Spectral gap of a quantum graph with 13 vertices and 20 wires

The wires are AE, BH, CD, DK, EF, FG of length 1; AB, AH, AI, BC, CE, CI, DF, EH, GJ, GL, HI, IJ, JK, KM of length 2. The Hamiltonian is −d²/dx², with ψ continuous and outgoing slopes that add up to zero at each vertex, so λ₁ = 0. Bound the gap λ₂. Does deleting a wire raise it or lower it?

Bounds are rounded outwards (lower ones down, upper ones up). Percentages and ratios come from the printed bounds.

Cutting GL or KM disconnects the graph, so rearrangement compares it only with an interval of the same length 34 (Nicaise): λ₂ ≥ π²/1156 ≥ 0.00853.

From above, take ψ linear on each wire, with A = −6, B = −7, C = −2, D = 4, E = −3, F = 3, G = 7, H = −7, I = −3, J = 6, K = 8, L = 10, M = 12.

wire | ℓ | ∫ψ′² | ∫ψ | ∫ψ²
AB | 2 | 1/2 | −13 | 254/3
AE | 1 | 9 | −9/2 | 21
AH | 2 | 1/2 | −13 | 254/3
AI | 2 | 9/2 | −9 | 42
BC | 2 | 25/2 | −9 | 134/3
BH | 1 | 0 | −7 | 49
CD | 1 | 36 | 1 | 4
CE | 2 | 1/2 | −5 | 38/3
CI | 2 | 1/2 | −5 | 38/3
DF | 2 | 1/2 | 7 | 74/3
DK | 1 | 16 | 6 | 112/3
EF | 1 | 36 | 0 | 3
EH | 2 | 8 | −10 | 158/3
FG | 1 | 16 | 5 | 79/3
GJ | 2 | 1/2 | 13 | 254/3
GL | 2 | 9/2 | 17 | 146
HI | 2 | 8 | −10 | 158/3
IJ | 2 | 81/2 | 3 | 18
JK | 2 | 2 | 14 | 296/3
KM | 2 | 8 | 20 | 608/3
all | 34 | 204 | 1/2 | 1102

With its mean removed, λ₂ ≤ 204/(1102 − (1/2)²/34) = 9248/49957 ≤ 0.1852.

On all such functions, ∫ψ′² − 0.18∫ψ² has the diagonal (2.08, 1.7, 2.08, 2.26, 2.64, 2.26, 1.7, 2.08, 1.52, 1.14, 1.7, 0.38, 0.38) and the off-diagonals −1.03 for ℓ = 1 and −0.56 for ℓ = 2. Of its pivots 2.08, 1.55, 1.88, 1.69, 1.77, 1.33, 0.901, −1.10, 4.38, 0.958, 0.996, 0.082, 0.026, one is negative, so these functions' gap exceeds 0.18. The rest of a general ψ vanishes at the vertices, adds its energy without a cross term, and costs at least π²/4. By Cauchy–Schwarz, 1/λ₂ ≤ 1/0.18 + 4/π², so λ₂ ≥ 0.1677. Dividing the wires into equal elements, the same two arguments give:

length | nodes | lower | upper | width/upper | time
1 | 27 | 0.1736 | 0.1768 | 1.8% | 2 ms
1/2 | 61 | 0.17410 | 0.17489 | 0.45% | 3 ms
1/4 | 129 | 0.17421 | 0.17441 | 0.11% | 20 ms
1/8 | 265 | 0.174238 | 0.174287 | 0.028% | 50 ms

On a wire of length ℓ, a solution of energy k² is fixed by its end values, which allows an exact count. The number of levels below k² is Σ⌊kℓ/π⌋ plus the number of negative Gaussian pivots of the vertex matrix with diagonal Σ cot kℓ and off-diagonals −1/sin kℓ.

Here every kℓ is below π, so only the pivots count.

k | pivots, A to M | count
0.41742 | 4.97, 3.70, 4.48, 4.06, 4.22, 3.16, 2.14, −2.85, 10.2, 2.26, 2.35, 0.172, 0.00015 | 1
0.41743 | 4.97, 3.70, 4.48, 4.06, 4.22, 3.16, 2.14, −2.85, 10.2, 2.26, 2.35, 0.172, −2.1×10⁻⁵ | 2

The count alone gives 0.1742394 ≤ λ₂ ≤ 0.1742479, and its lower bound is 20 times the first one.

Deleting a wire removes both a connection and some length. The same count is repeated for each wire that lies on a loop.

deleted | trial ψ at its vertices | new λ₂ ≥ | new λ₂ ≤ | change of midpoint
IJ | −3, 6 | 0.11794 | 0.11795 | −32%
CD | −2, 4 | 0.11097 | 0.11098 | −36%
EF | −3, 3 | 0.10300 | 0.10301 | −41%
BC | −7, −2 | 0.16090 | 0.16091 | −7.7%
DK | 4, 8 | 0.094689 | 0.094690 | −46%
EH | −3, −7 | 0.17306 | 0.17307 | −0.68%
FG | 3, 7 | 0.093404 | 0.093405 | −46%
HI | −7, −3 | 0.17152 | 0.17153 | −1.6%
AE | −6, −3 | 0.15630 | 0.15631 | −10%
AI | −6, −3 | 0.17386 | 0.17387 | −0.22%
JK | 6, 8 | 0.16405 | 0.16406 | −5.8%
AB | −6, −7 | 0.18743 | 0.18744 | +7.6%
AH | −6, −7 | 0.18755 | 0.18756 | +7.6%
CE | −2, −3 | 0.17457 | 0.17458 | +0.19%
CI | −2, −3 | 0.17437 | 0.17438 | +0.08%
DF | 4, 3 | 0.17542 | 0.17543 | +0.68%
GJ | 7, 6 | 0.16607 | 0.16608 | −4.7%
BH | −7, −7 | 0.18090 | 0.18091 | +3.8%

Among these, the largest rise is 7.6%, for AH, and the largest fall is 46%, for FG.